Two-sided Dirac bounds for a quark with scalar confinement

In the continuum in three dimensions (ħ = c = 1, unit mass), the radial Dirac equations are G′ + κG/r = (1 + S + E − V)F and F′ − κF/r = (1 + S − E + V)G, with V = −0.6e^(−r)/r and S = 2√r. The less singular solution is taken at r = 0. Bound the lowest level above −1 for κ = −1, κ = −2 and κ = 1. Errors are relative to E.

Bounds are rounded outwards (lower ones down, upper ones up). Errors come from the printed numbers.

Eliminating F shows that Q = ∫[(G′ + κG/r)²/(1 + S + E − V) + (1 + S − E + V)G²] dr vanishes on an eigenfunction. Its denominator is positive for E > −1, as V ≤ S. Completing the square with any guess y(r) for −F/G gives Q ≥ ∫(1 + y²)(L − E)G² dr, where L = V + ((1 + S)(1 − y²) + y′ − 2κy/r)/(1 + y²). So E ≥ inf L. Since Q falls as E rises, any G with Q < 0 at a trial energy puts a level below it (Talman's minimax). Averages are taken in G². From a simple start, and with coefficients from convex optimization, each step adds the term that does best and can be rounded and proved in interval arithmetic, with near ties going to the shorter formula. A few of the others, picked by rank, are compared with it, using unrounded and uncertified optima. The tables give L at a few radii, the lower bound's error, and the time to round and prove it. Errors are measured from the middle of a validated node count's interval.

Take κ = −1.
1. With y = 0.44, L = V + (0.8064(1 + S) + 0.88/r)/1.1936 ≥ 2.36, tightest at r ≈ 0.41.
2. Adding 1/(1 + r) removes 97% of the error. That gain would be 97% as large with r e^(−0.5r) and 53% with r/(0.2 + r). With y = 0.62 − 0.2778/(1 + r), y′ + 2y/r = 1.24/r − 0.2778(2 + r)/(r(1 + r)²) and L ≥ 2.4842, tightest at r ≈ 0.17 and 0.67.
3. Adding r/(1 + r²) removes 50% of the error. That gain would be 55% as large with r e^(−r) and 18% with r/√(4 + r²). With y = 0.65 − 0.308/(1 + r) − 0.0234r/(1 + r²), y′ + 2y/r = 1.3/r − 0.308(2 + r)/(r(1 + r)²) − 0.0234(3 + r²)/(1 + r²)² and L ≥ 2.486, tightest at r ≈ 0.21 and 0.86.
4. Adding 1/(0.2 + r) removes 73% of the error. That gain would be 94% as large with r e^(−5r) and 79% with r/(4 + r²). With y = 0.658 − 0.309/(1 + r) − 0.0339r/(1 + r²) − 0.00247/(0.2 + r), y′ + 2y/r = 1.316/r − 0.309(2 + r)/(r(1 + r)²) − 0.0339(3 + r²)/(1 + r²)² − 0.01235(2 + 5r)/(r(1 + 5r)²) and L ≥ 2.48731, tightest at r ≈ 0.45 and 1.0.
A node count gives 2.487787 < E < 2.487788.
step | L(0.08) | L(0.26) | L(0.53) | L(0.9) | L(1) | error | time
1 | 3.35 | 2.42 | 2.38 | 2.51 | 2.54 | 5.1% | 20 ms
2 | 2.5033 | 2.4855 | 2.4850 | 2.4867 | 2.4893 | 0.14% | 0.1 s
3 | 2.5085 | 2.4862 | 2.4866 | 2.4861 | 2.4863 | 0.072% | 0.2 s
4 | 2.48908 | 2.48774 | 2.48737 | 2.48744 | 2.48735 | 0.019% | 0.6 s
G = r e^(−2.6r) has ⟨V + S⟩ ≈ 0.360029 and ⟨2.6²/(3.4974 + S − V)⟩ ≈ 1.137361, whose sum is below 1.4974, so E ≤ 2.4974 (0.39%). The Schrödinger equation gives about 3.466, rest mass included, which these bounds exclude even without the node count.

Take κ = −2.
1. With y = 0.33, L = V + (0.8911(1 + S) + 1.32/r)/1.1089 ≥ 3.378, tightest at r ≈ 0.94.
2. Adding 1/(2 + r) removes 99% of the error. That gain would be 97% as large with r/√(4 + r²). With y = 0.622 − 0.8998/(2 + r), y′ + 4y/r = 2.488/r − 0.8998(8 + 3r)/(r(2 + r)²) and L ≥ 3.4725, tightest at r ≈ 0.53 and 1.3.
3. Adding r/(0.25 + r²) removes 42% of the error. That gain would be 92% as large with r e^(−10r). With y = 0.626 − 0.928/(2 + r) + 0.00641r/(0.25 + r²), y′ + 4y/r = 2.504/r − 0.928(8 + 3r)/(r(2 + r)²) + 0.02564(5 + 12r²)/(1 + 4r²)² and L ≥ 3.47309, tightest at r ≈ 0.41 and 1.2.
A node count gives 3.473913 < E < 3.473914.
step | L(0.3) | L(0.66) | L(1) | L(1.5) | L(2) | error | time
1 | 4.170 | 3.443 | 3.380 | 3.476 | 3.631 | 2.8% | 20 ms
2 | 3.4849 | 3.4730 | 3.4732 | 3.4731 | 3.4797 | 0.041% | 0.1 s
3 | 3.47339 | 3.47339 | 3.47331 | 3.47376 | 3.48014 | 0.024% | 0.3 s
G = r² e^(−2.3r) has ⟨V + S⟩ ≈ 1.71960 and ⟨2.3²/(4.494 + S − V)⟩ ≈ 0.77438, whose sum is below 2.494, so E ≤ 3.494 (0.58%). G = r² e^(−2.89√(r² + 0.64)) has ⟨V + S⟩ ≈ 1.748024 and ⟨(2.89r/√(0.64 + r²))²/(4.4767 + S − V)⟩ ≈ 0.728591, whose sum is below 2.4767, so E ≤ 3.4767 (0.080%).

Take κ = 1.
1. With y = −0.4, L = V + (0.84(1 + S) + 0.8/r)/1.16 ≥ 2.33, tightest at r ≈ 0.28.
2. Adding r/(0.2 + r) removes 95% of the error. That gain would be 97% as large with e^(−2r). With y = −3 + 3.5r/(0.2 + r), y′ − 2y/r = 6/r − 17.5(1 + 10r)/(1 + 5r)² and L ≥ 3.385, tightest at r ≈ 0.95.
3. Adding r/(0.1 + r) removes 90% of the error. That gain would be 99% as large with 1/(0.05 + r). With y = −3 + 4.16r/(0.2 + r) − 0.6187r/(0.1 + r), y′ − 2y/r = 6/r − 20.8(1 + 10r)/(1 + 5r)² + 6.187(1 + 20r)/(1 + 10r)² and L ≥ 3.4361, tightest at r ≈ 0.31 and 1.1.
A node count gives 3.44162 < E < 3.44163.
step | L(0.1) | L(0.48) | L(0.89) | L(1.4) | L(2) | error | time
1 | 2.65 | 2.39 | 2.59 | 2.82 | 3.08 | 32% | 20 ms
2 | 3.878 | 3.473 | 3.386 | 3.418 | 3.507 | 1.6% | 0.1 s
3 | 3.4600 | 3.4397 | 3.4376 | 3.4418 | 3.4805 | 0.16% | 0.3 s
G = r² e^(−2.5r) has ⟨V + S⟩ ≈ 1.58901 and ⟨(3/r − 2.5)²/(4.457 + S − V)⟩ ≈ 0.86694, whose sum is below 2.457, so E ≤ 3.457 (0.45%).

Without the node counts, the best bounds above put E(−2) − E(−1) between 0.975 and 0.990, and E(1) − E(−2) between −0.041 and −0.016, which fixes the sign of this spin–orbit splitting.